CO₃²⁹⁺ as an irregular cluster: a lower bound from the local energy of a combination of Slater functions

An electron moves around these fixed nuclei, with positions (x, y, z) in bohr:
  1: charge 6 at (0.4, 0.2, 0.06)
  2: charge 8 at (−0.21, 0.33, −0.03)
  3: charge 8 at (0.26, −0.2, −0.06)
  4: charge 8 at (−0.22, −0.22, 0.06)
E is the ground-state energy. In atomic units, without the constant repulsion between the nuclei, H = −∇²/2 + V, where V is the sum over the nuclei of −(charge)/(distance from the nucleus). Write Δ for ∇².
A variational calculation with many Gaussians gives E ≈ −76.45 (computed). The task is to prove a lower bound without a basis set.

Terms that are alike share a coefficient, and are written as sums:
  Σ is over all the nuclei
  Σ_A is over nucleus 1
  Σ_B is over nucleus 2
  Σ_K is over the pair (1, 3), 0.44 apart
  Σ_L is over the pair (3, 4), 0.50 apart
  Σ_M is over the pair (2, 4), 0.56 apart
  Σ_N is over the pair (1, 2), 0.63 apart
  Σ_O is over the pair (2, 3), 0.71 apart
  Σ_T is over the triple (2, 3, 4)
Inside a sum, a, b and d are the electron's distances from the first, second and third nucleus. So |∇a| = 1 and Δa = 2/a, and c = ∇a·∇b is the cosine of the angle between the directions to the two nuclei. Also r² = x² + y² + z².

For a positive function P, which may have cusps but no kink across a surface, the local energy of φ = P is
  W = Hφ/φ = V − ΔP/(2P).
For any state ψ, integration by parts gives ⟨ψ|H − W|ψ⟩ = ∫|∇ψ − ψ∇φ/φ|²/2 ≥ 0, so E ≥ inf W (Barta's inequality). If P is a linear combination of fixed functions, W ≥ a given bound is one linear constraint on the coefficients for each point, so the best bound comes from linear programs, and needs no integrals. Only a few constraints are active. Adding a multiple of f to P changes W at the rate ((V − W)f − Δf/2)/P. The sum of these rates, weighted by the active constraints' Lagrange multipliers, is the rate at which the best bound starts to change, so it gives the coefficient's sign. The exception is an f that outgrows P far away, as a negative coefficient would then make P negative. Limits are for ε → 0⁺. Where W diverges, the constraint is that its leading coefficient is not negative, and the rates are those of that coefficient. The rates use the printed coefficients. Multipliers and optimized values are only computed. The multipliers add up to 1, apart from those where W diverges, and negligible ones are left out. “Proved” means that P > 0 and W ≥ the bound were verified for all configurations by interval arithmetic on boxes, with 1/r as a coordinate far away, and with each pole bounded through its coefficient. Proved bounds are rounded down, and the gaps and their percentages come from the bounds and E as printed.

Far away, W tends to −k²/2 if P falls off as exp(−kr), so the bound can only approach E if k ≤ √(−2E) ≈ 12.4. Start with equal orbitals on all the nuclei, P = Σ(exp(−10a)). At a nucleus, W has a pole with coefficient 10/P minus the charge. For one nucleus of each kind:
  nucleus 1: P ≈ 1.015, coefficient 3.852
  nucleus 2: P ≈ 1.006, coefficient 1.940
  nucleus 3: P ≈ 1.020, coefficient 1.804
  nucleus 4: P ≈ 1.011, coefficient 1.891
No pole is negative, and E ≥ −105 is proved, which leaves a gap of 29 to the computed E. W is lowest at (0.02, 0.02, 0), 0.33 from nucleus 3, which is constraint (1).

Each new term comes from a scan of simple ones, with exponents and constants sized from the variational calculation. Every candidate in turn is added, with all the coefficients roughly optimized, and is set aside if that fails or makes them very large. One of the rest is picked by how close its bound comes to the computed E, with a penalty for a long formula. The other candidates shown are sampled afterwards, favouring those that gain, but leaving out any that beat it or nearly tie. Pairs of the candidates shown are tried too, though some may be skipped. A pair is kept only if it looks clearly better than those tried that include the term picked and have no tiny coefficient. The search also tries dropping a term that it added earlier. These tries are reported only when they are adopted.

Round 1. About 200 candidates are tried for a term βf, including these:
  f = Σ_N(exp(−10a − 5b)), Δf = Σ_N((−20/a − 10/b + 125 + 100c) exp(−10a − 5b)).
  f = Σ_L((a + b)² exp(−5a − 5b)), Δf = Σ_L((4(a + b)/a − 10(a + b)²/a + 4(a + b)/b − 10(a + b)²/b + 4(1 + c) − 40(1 + c)(a + b) + 50(1 + c)(a + b)²) exp(−5a − 5b)). It outgrows P far away, so β ≥ 0.
  f = Σ_T(abd exp(−3.4a − 3.4b − 3.4d)).
  f = Σ_N(exp(−2a − 8b)), Δf = Σ_N((−4/a − 16/b + 68 + 32c) exp(−2a − 8b)).
  f = Σ_M(exp(−10a − 5b)), Δf = Σ_M((−20/a − 10/b + 125 + 100c) exp(−10a − 5b)).
  f = Σ_O((a + b)² exp(−5a − 5b)), Δf = Σ_O((4(a + b)/a − 10(a + b)²/a + 4(a + b)/b − 10(a + b)²/b + 4(1 + c) − 40(1 + c)(a + b) + 50(1 + c)(a + b)²) exp(−5a − 5b)). It outgrows P far away, so β ≥ 0.
With all the coefficients optimized again:
  f | rate at (1) | best β | bound
  Σ_N(exp(−10a − 5b)) | 0.12 | no gain (meaning under about 1% of what is left to gain)
  Σ_L((a + b)² exp(−5a − 5b)) | 5.2 | 7.9 | −91.9
  Σ_T(abd exp(−3.4a − 3.4b − 3.4d)) | 0.44 | 74 | −95.0
  Σ_N(exp(−2a − 8b)) | 3.1 | 2.4 | −102.7
  Σ_M(exp(−10a − 5b)) | 0.28 | no gain
  Σ_O((a + b)² exp(−5a − 5b)) | 4.7 | 15 | −90.7
Keep Σ_O((a + b)² exp(−5a − 5b)), so that P = Σ(exp(−10a)) + β Σ_O((a + b)² exp(−5a − 5b)).
With β = 15, E ≥ −90.8 is proved, which leaves a gap of 14.
At the optimum, the active constraint is:
  (1) (−0.08, −0.17, 0.03), 0.15 from nucleus 4: multiplier 1

Round 2. About 200 candidates are tried for a term γf, including these:
  f = Σ_L(exp(−5a − 5b)), Δf = Σ_L((−10/a − 10/b + 50 + 50c) exp(−5a − 5b)).
  f = Σ_M(b exp(−10a)), Δf = Σ_M((2/b − 20b/a + 100b − 20c) exp(−10a)).
  f = y exp(−15√(0.03 + r²)), Δf = (225r²y/(0.03 + r²) + 15r²y/((0.03 + r²)√(0.03 + r²)) − 75y/√(0.03 + r²)) exp(−15√(0.03 + r²)).
  f = y exp(−15√(0.1 + r²)), Δf = (225r²y/(0.1 + r²) + 15r²y/((0.1 + r²)√(0.1 + r²)) − 75y/√(0.1 + r²)) exp(−15√(0.1 + r²)).
  f = Σ_L(exp(−2a − 8b)), Δf = Σ_L((−4/a − 16/b + 68 + 32c) exp(−2a − 8b)).
  f = Σ_K(exp(−10a)/(0.5 + b)), Δf = Σ_K((−20/(a(0.5 + b)) + 100/(0.5 + b) − 2/(b(0.5 + b)²) + 20c/(0.5 + b)² + 2/(0.5 + b)³) exp(−10a)).
  f = Σ_L(ab exp(−5a − 5b)), Δf = Σ_L((2a/b + 2b/a − 10a(2 + c) − 10b(2 + c) + 2c + 50ab(1 + c)) exp(−5a − 5b)).
With all the coefficients optimized again:
  f | rate at (1) | best γ | bound
  Σ_L(exp(−5a − 5b)) | 7.0 | 0.69 | −89.0
  Σ_M(b exp(−10a)) | −0.19 | no gain
  y exp(−15√(0.03 + r²)) | −0.52 | −3.4 | −89.2
  y exp(−15√(0.1 + r²)) | −0.094 | −35 | −88.8
  Σ_L(exp(−2a − 8b)) | 11 | 0.16 | −89.3
  Σ_K(exp(−10a)/(0.5 + b)) | −0.34 | no gain
  Σ_L(ab exp(−5a − 5b)) | 0.050 | 9.6 | −90.2
Keep y exp(−15√(0.1 + r²)), so that P = Σ(exp(−10a)) + β Σ_O((a + b)² exp(−5a − 5b)) + γy exp(−15√(0.1 + r²)).
With γ = −40 and β = 14.3, E ≥ −89 is proved, which leaves a gap of 13.
At the optimum, the active constraints are:
  (1) (0.225, −0.093, −0.023), 0.12 from nucleus 3: multiplier 0.81
  (2) (0.28, −0.03, 0), 0.18 from nucleus 3: multiplier 0.17
  (3) (−0.01, 0.1, 0.01), 0.31 from nucleus 2: multiplier 0.02

Round 3. About 190 candidates are tried for a term δf, including these:
  f = Σ_B(a exp(−10a)), Δf = Σ_B((2/a − 40 + 100a) exp(−10a)).
  f = Σ_A(exp(−10a)), Δf = Σ_A((100 − 20/a) exp(−10a)).
  f = Σ_O((a + b) exp(−5a − 5b)), Δf = Σ_O((2/a + 2/b − 40 − 10a/b − 10b/a + 50a + 50b − 20c + 50ac + 50bc) exp(−5a − 5b)).
  f = Σ_N((b − a) exp(−10b)), Δf = Σ_N((−2/a + 2/b − 40 + 20a/b − 100a + 100b + 20c) exp(−10b)).
  f = Σ_O(a exp(−10b)), Δf = Σ_O((2/a − 20a/b + 100a − 20c) exp(−10b)).
  f = Σ_M(b exp(−10a)).
  f = Σ_L((a − b) exp(−10a)), Δf = Σ_L((2/a − 2/b − 40 + 20b/a + 100a − 100b + 20c) exp(−10a)).
With all the coefficients optimized again:
  f | rates at (1), (2), (3) | weighted sum | best δ | bound
  Σ_B(a exp(−10a)) | −0.12, −0.087, 0.67 | −0.099 | −2.1 | −88.6
  Σ_A(exp(−10a)) | −2.5, −3.1, −0.94 | −2.6 | −0.66 | −87.8
  Σ_O((a + b) exp(−5a − 5b)) | 0.30, 0.50, 2.1 | 0.37 | 13 | −87.5
  Σ_N((b − a) exp(−10b)) | −0.026, −0.016, 2.5 | 0.026 | no gain
  Σ_O(a exp(−10b)) | −2.7, −2.7, −1.1 | −2.7 | −0.51 | −87.7
  Σ_M(b exp(−10a)) | −0.10, −0.099, −1.5 | −0.13 | no gain
  Σ_L((a − b) exp(−10a)) | 0.89, 1.1, 0.45 | 0.92 | no gain
Keep Σ_O((a + b) exp(−5a − 5b)), so that P = Σ(exp(−10a)) + β Σ_O((a + b)² exp(−5a − 5b)) + γy exp(−15√(0.1 + r²)) + δ Σ_O((a + b) exp(−5a − 5b)).
With δ = 10, γ = −60 and β = 3, E ≥ −87.8 is proved, which leaves a gap of 11.

So far, P = Σ(exp(−10a)) + 3 Σ_O((a + b)² exp(−5a − 5b)) − 60y exp(−15√(0.1 + r²)) + 10 Σ_O((a + b) exp(−5a − 5b))
gives E ≥ −87.8. The gap is 15% of the binding energy, −E.

The search went further, and tried other values of k. Those steps are left out, as each gained little or was not proved, but they did lead to a better bound. The best one proved is E ≥ −86.4, which leaves a gap of 10, and comes from
  P = Σ(exp(−9.8a)) − 46y exp(−15√(0.1 + r²)) + 9 Σ_O((a + b) exp(−4.9a − 4.9b)) − 0.5 Σ_K(a exp(−9.8b)).